The transverse-field Ising model on a tube of 4 stacked squares, at Γ = 1.5

With Pauli matrices on 16 sites, H = C − Γ Σ Xᵢ and C = Σ J ZᵢZⱼ over 28 bonds:
J = 1 on 1–2, 1–4, 1–5, 2–3, 2–6, 3–4, 3–7, 4–8, 5–6, 5–8, 5–9, 6–7, 6–10, 7–8, 7–11, 8–12, 9–10, 9–12, 9–13, 10–11, 10–14, 11–12, 11–15, 12–16, 13–14, 13–16, 14–15, 15–16
Bound the lowest energy E₀.

Bounds are rounded outwards (lower ones down, upper ones up), and the values g(b) are rounded down before they are summed. Errors come from the printed bounds.

C is least, −28, in 2 configurations, such as {2,4,5,7,10,12,13,15} down. So −28 − 16×1.5 = −52 ≤ E₀ ≤ −28. Give each site half of its bonds' energy, of size at most ½Σ|J|. Xᵢ anticommutes with that, so E₀ ≥ −8×√(1.5² + 1.5²) − 8×√(1.5² + 2²) ≥ −36.971.

No off-diagonal element is positive, so E₀ ≥ min Hψ/ψ over configurations, for any ψ > 0 (Barta). Take ψ = r^(C/2) with r = 0.755. If flipping site i raises C by 2bᵢ, then Hψ/ψ = Σ g(bᵢ) with g(b) = −b/2 − 1.5×0.755ᵇ, which is at least −2.488 at b = 4, −2.146 at 3, −1.856 at 2, −1.633 at 1, −1.5 at 0, −1.487 at −1, −1.632 at −2, −1.986 at −3, −2.617 at −4. The worst configuration at 7 of the 25 values of C:
C | configurations | down spins of the worst | Hψ/ψ
−28 | 2 | {2,4,5,7,10,12,13,15} | 8g(4) + 8g(3) ≥ −37.072
−22 | 16 | {2,4,5,7,10,12,13} | 7g(4) + 5g(3) + g(2) + 2g(1) + g(−3) ≥ −35.254
−20 | 38 | {2,4,5,7,10,13,15} | 4g(4) + 7g(3) + 3g(2) + g(1) + g(−4) ≥ −34.792
−8 | 2976 | {1,3,6,8,9} | 4g(4) + 4g(3) + g(2) + 2g(0) + g(−1) + 3g(−3) + g(−4) ≥ −33.454
0 | 10,624 | {2,4,5,7} | 2g(4) + 4g(3) + 2g(2) + 2g(−2) + 4g(−3) + 2g(−4) ≥ −33.714
8 | 2976 | {2,4,5} | g(4) + 3g(3) + g(1) + 2g(0) + g(−2) + 4g(−3) + 4g(−4) ≥ −33.603
28 | 2 | {} | 8g(−3) + 8g(−4) ≥ −36.824
The other 18 values of C give at least −35.001, so Barta's bound is E₀ ≥ −37.072.

The eigenvector certifies −33.35074 ≤ E₀ ≤ −33.35073. It has mean X ≈ 0.45, and weight ≈ 0.42 on the 2 minima of C. Optimized Barta and Rayleigh bounds, with sizes counted after symmetry, and errors from that upper end relative to the 5.35073 that it gains below −28:
  log ψ ∝ C (1 parameter, 0.1 s): −37.035 (69%) and −32.344 (19%)
  a weight per bond (4 parameters, 0.1 s): −36.879 (66%) and −32.393 (18%)
  + ZᵢZⱼ at distance 2 (9 parameters, 0.3 s): −34.193 (16%) and −33.063 (5.4%)
  + all ZᵢZⱼ (16 parameters, 0.2 s): −33.936 (11%) and −33.198 (2.9%)
  + any function of each bᵢ (19 parameters, 0.4 s): −33.568 (4.1%) and −33.297 (1.0%)
Minimizing ⟨H⟩ subject only to ⟨O†O⟩ ≥ 0 needs no enumeration. It gives −33.918 (11%; 50 moments) with O spanned by 1 and single Paulis, −33.918 (11%; 109 moments) with bond ZZ too and −33.415 (1.2%; 722 moments, 2 s) with all bond strings.

The two simple lower bounds at other fields, each retuned:
Γ | anticommutation ≥ | r | Barta ≥ | E₀ ≤
0.25 | −28.30 | 0.48 | −28.33 | −28.14
1 | −32.32 | 0.688 | −32.40 | −30.35
3 | −55.68 | 0.8539 | −55.71 | −50.72
10 | −162.48 | 0.9515 | −162.49 | −160.70